Contact forces on a line: energy bounds for AAB, AAAB, AAAAB and AAAAAB with masses 1 : 1

Particles on a continuous line, at zero total momentum, have H = Σpᵢ²/2mᵢ − Σgᵢⱼ δ(xᵢ − xⱼ), with ħ = 1, masses m_A = 1 and m_B = 1, and couplings g_AA = 1 and g_AB = 3. Like particles are bosons. Bound the bottom E of the spectrum of AAB, AAAB, AAAAB and AAAAAB, and test its stability.

Bounds given as decimals are rounded outwards (lower ones down, upper ones up), and decimal values of ε down. Percentages come from the printed numbers.

Pairs. If the kinetic energy is shared out as Σaᵢⱼpᵢⱼ², with pᵢⱼ conjugate to xᵢ − xⱼ, each attractive pair contributes at least −g²/4a. With μ the reduced mass, the naive a = 1/[2μ(N − 1)], for N particles, drops the pairs' overall motion, and Hall and Post's a = (mᵢ + mⱼ)/(2μΣm) does not. Their optimized version also mixes spectators' momenta into each pᵢⱼ (particles are numbered alphabetically). Percentages are gaps to the best upper bound, relative to its size.
For AAB, the attractive pairs AA and AB get a = (1/2, 1/2) and E ≥ −1/2 + 2 × (−9/2) = −19/2 (65%), or a = (2/3, 2/3) and E ≥ −3/8 + 2 × (−27/8) = −57/8 (24%). With p₁₂ = (p₁ − p₂)/2 and p₁₃ = (p₁ − p₃)/2 − (3/20)p₂, the shares can be a = (0.3045, 0.8230), rounded down, and E ≥ −6.289 (9.0%).
For AAAB, the attractive pairs AA and AB get a = (1/3, 1/3) and E ≥ 3 × (−3/4) + 3 × (−27/4) = −45/2 (109%), or a = (1/2, 1/2) and E ≥ 3 × (−1/2) + 3 × (−9/2) = −15 (39%). With p₁₂ = (p₁ − p₂)/2 and p₁₄ = (p₁ − p₄)/2 − (2/13)(p₂ + p₃), the shares can be a = (0.2685, 0.6983), rounded down, and E ≥ −12.46 (16%).
For AAAAB, the attractive pairs AA and AB get a = (1/4, 1/4) and E ≥ 6 × (−1) + 4 × (−9) = −42 (139%), or a = (2/5, 2/5) and E ≥ 6 × (−5/8) + 4 × (−45/8) = −105/4 (50%). With p₁₂ = (p₁ − p₂)/2 and p₁₅ = (p₁ − p₅)/2 − (1/6)(p₂ + p₃ + p₄), the shares can be a = (0.2222, 0.6250), rounded down, and E ≥ −21.16 (21%).
For AAAAAB, the attractive pairs AA and AB get a = (1/5, 1/5) and E ≥ 10 × (−5/4) + 5 × (−45/4) = −275/4 (161%), or a = (1/3, 1/3) and E ≥ 10 × (−3/4) + 5 × (−27/4) = −165/4 (57%). With p₁₂ = (p₁ − p₂)/2 and p₁₆ = (p₁ − p₆)/2 − (1/6)(p₂ + p₃ + p₄ + p₅), the shares can be a = (0.20408, 0.55102), rounded down, and E ≥ −32.67 (24%).

Orderings. Cut space into the orderings of the particles, and split each contact's g into shares y and y′ for the two orderings that meet there. In one ordering, give the particles numbers u that step up by y from left to right. Completing the squares |∂ᵢΨ + 2mᵢuᵢΨ|², with Σmu shifted to 0, absorbs those shares and leaves the energy ε = −2[Σmu² − (Σmu)²/Σm], so E ≥ min ε. One choice is y = g/2. Another is Barta's, 2mᵢuᵢ = −∂ᵢ ln ψ for ψ = exp(−Σκᵢⱼ|xᵢ − xⱼ|) with κ = μg, and then ε is ψ's local energy. Mirror images are counted together.
For AAB, κ = 1/2 (AA) and 3/2 (AB).
ordering | ε for y = g/2 | 2mu from ψ | its ε
AAB | −13/3 | −2, −1, 3 | −7
ABA | −9 | −2, 0, 2 | −4
Halving is limited by ABA, where u = (0, 3/2, 3) and E ≥ −2[45/4 − (9/2)²/3] = −9 (56%). Barta's choice is limited by AAB, and gives E ≥ −7 (21%).
For AAAB, κ = 1/2 (AA) and 3/2 (AB).
ordering | ε for y = g/2 | 2mu from ψ | its ε
AAAB | −7 | −5/2, −3/2, −1/2, 9/2 | −29/2
AABA | −15 | −5/2, −3/2, 3/2, 5/2 | −17/2
Halving is limited by AABA, where u = (0, 1/2, 2, 7/2) and E ≥ −2[33/2 − 6²/4] = −15 (39%). Barta's choice is limited by AAAB, and gives E ≥ −29/2 (35%).
For AAAAB, κ = 1/2 (AA) and 3/2 (AB).
ordering | ε for y = g/2 | 2mu from ψ | its ε
AAAAB | −53/5 | −3, −2, −1, 0, 6 | −25
AAABA | −107/5 | −3, −2, −1, 3, 3 | −16
AABAA | −25 | −3, −2, 0, 2, 3 | −13
Halving is limited by AABAA, where u = (0, 1/2, 2, 7/2, 4) and E ≥ −2[65/2 − 10²/5] = −25 (43%). Barta's choice is limited by AAAAB, and gives E ≥ −25 (43%).
For AAAAAB, κ = 1/2 (AA) and 3/2 (AB).
ordering | ε for y = g/2 | 2mu from ψ | its ε
AAAAAB | −185/12 | −7/2, −5/2, −3/2, −1/2, 1/2, 15/2 | −155/4
AAAABA | −115/4 | −7/2, −5/2, −3/2, −1/2, 9/2, 7/2 | −107/4
AAABAA | −425/12 | −7/2, −5/2, −3/2, 3/2, 5/2, 7/2 | −83/4
Halving is limited by AAABAA, where u = (0, 1/2, 1, 5/2, 4, 9/2) and E ≥ −2[175/4 − (25/2)²/6] = −425/12 (35%). Barta's choice is limited by AAAAAB, and gives E ≥ −155/4 (47%).

Best shares. Maximizing min ε, with y + y′ ≥ g at each contact, is a convex problem, whose solution is rounded here. The last column compares its multipliers with the orderings' probabilities in the best one-term trial state, each rounded so that they add up to 1. For AAB:
ordering | y | ε | probability
AAB | 0.5, 1.794 | −5.821 | 0.639 / 0.592
ABA | 1.206, 1.206 | −5.818 | 0.361 / 0.408
So E ≥ −5.821, and with six decimals in y, E ≥ −5.820 (0.90%, 0.05 s).
For AAAB:
ordering | y | ε | probability
AAAB | 0.5, 0.5, 2.07 | −10.91 | 0.449 / 0.397
AABA | 0.5, 1.5, 0.93 | −10.93 | 0.551 / 0.603
So E ≥ −10.93, and with six decimals in y, E ≥ −10.92 (1.3%, 0.01 s).
For AAAAB:
ordering | y | ε | probability
AAAAB | 0.5, 0.5, 0.5, 2.34 | −17.78 | 0.333 / 0.286
AAABA | 0.5, 0.5, 1.78, 0.66 | −17.79 | 0.435 / 0.459
AABAA | 0.5, 1.22, 1.22, 0.5 | −17.79 | 0.232 / 0.255
So E ≥ −17.79 (1.4%, 0.02 s).
For AAAAAB:
ordering | y | ε | probability
AAAAAB | 0.5, 0.5, 0.5, 0.5, 2.6 | −26.60 | 0.257 / 0.210
AAAABA | 0.5, 0.5, 0.5, 2.05, 0.4 | −26.66 | 0.352 / 0.359
AAABAA | 0.5, 0.5, 1.5, 0.95, 0.5 | −26.69 | 0.391 / 0.431
So E ≥ −26.69, and with six decimals in y, E ≥ −26.66 (1.3%, 0.02 s).

Upper bounds. The state exp(−Σ c × gap between neighbours) is continuous if each rate c depends only on the two groups that the gap separates, and an ordering then has weight Π1/c, as does its mirror image.
For AAB, ψ has c = 2 (A|AB) and 3 (B|AA), and the weighted mean of its ε gives E ≤ −40/7. Rates (2.1, 2.9) give −5.752, and a sum of six such terms gives −5.768 (0.3 s).
For AAAB, ψ has c = 5/2 (A|AAB), 9/2 (B|AAA) and 4 (AA|AB), and the weighted mean of its ε gives E ≤ −149/14. Rates (2.7, 4.1, 4.1) give −10.76, and a sum of six such terms gives −10.78 (1.1 s).
For AAAAB, ψ has c = 3 (A|AAAB), 6 (B|AAAA), 5 (AA|AAB) and 6 (AB|AAA), and the weighted mean of its ε gives E ≤ −121/7. Rates (3.3, 5.3, 5.3, 5.9) give −17.51, and a sum of six such terms gives −17.54 (1.7 s).
For AAAAAB, ψ has c = 7/2 (A|AAAAB), 15/2 (B|AAAAA), 6 (AA|AAAB), 8 (AB|AAAA) and 15/2 (AAA|AAB), and the weighted mean of its ε gives E ≤ −725/28. Rates (3.8, 6.5, 6.4, 7.7, 7.7) give −26.26, and a sum of six such terms gives −26.31 (1.8 s).

Result. The same method bounds the fragments, whose energies are the break-up thresholds. For AAB, −5.820 ≤ E ≤ −5.768. The thresholds obey E(AB) ≥ −9/4 and E(AA) ≥ −1/4, so AAB is stable by at least 3.5. For AAAB, −10.92 ≤ E ≤ −10.78. The thresholds obey E(AAB) ≥ −5.82, E(AB) + E(AA) ≥ −2.50 and E(AAA) ≥ −1.00, so AAAB is stable by at least 4.9. For AAAAB, −17.79 ≤ E ≤ −17.54. The thresholds obey E(AAAB) ≥ −10.92, E(AAB) + E(AA) ≥ −6.07, E(AAA) + E(AB) ≥ −3.25 and E(AAAA) ≥ −2.50, so AAAAB is stable by at least 6.6. For AAAAAB, −26.66 ≤ E ≤ −26.31. The thresholds obey E(AAAAB) ≥ −17.79, E(AAAB) + E(AA) ≥ −11.17, E(AAB) + E(AAA) ≥ −6.82 and E(AAAAA) ≥ −5.00, and the rest are no lower than the last, so AAAAAB is stable by at least 8.5.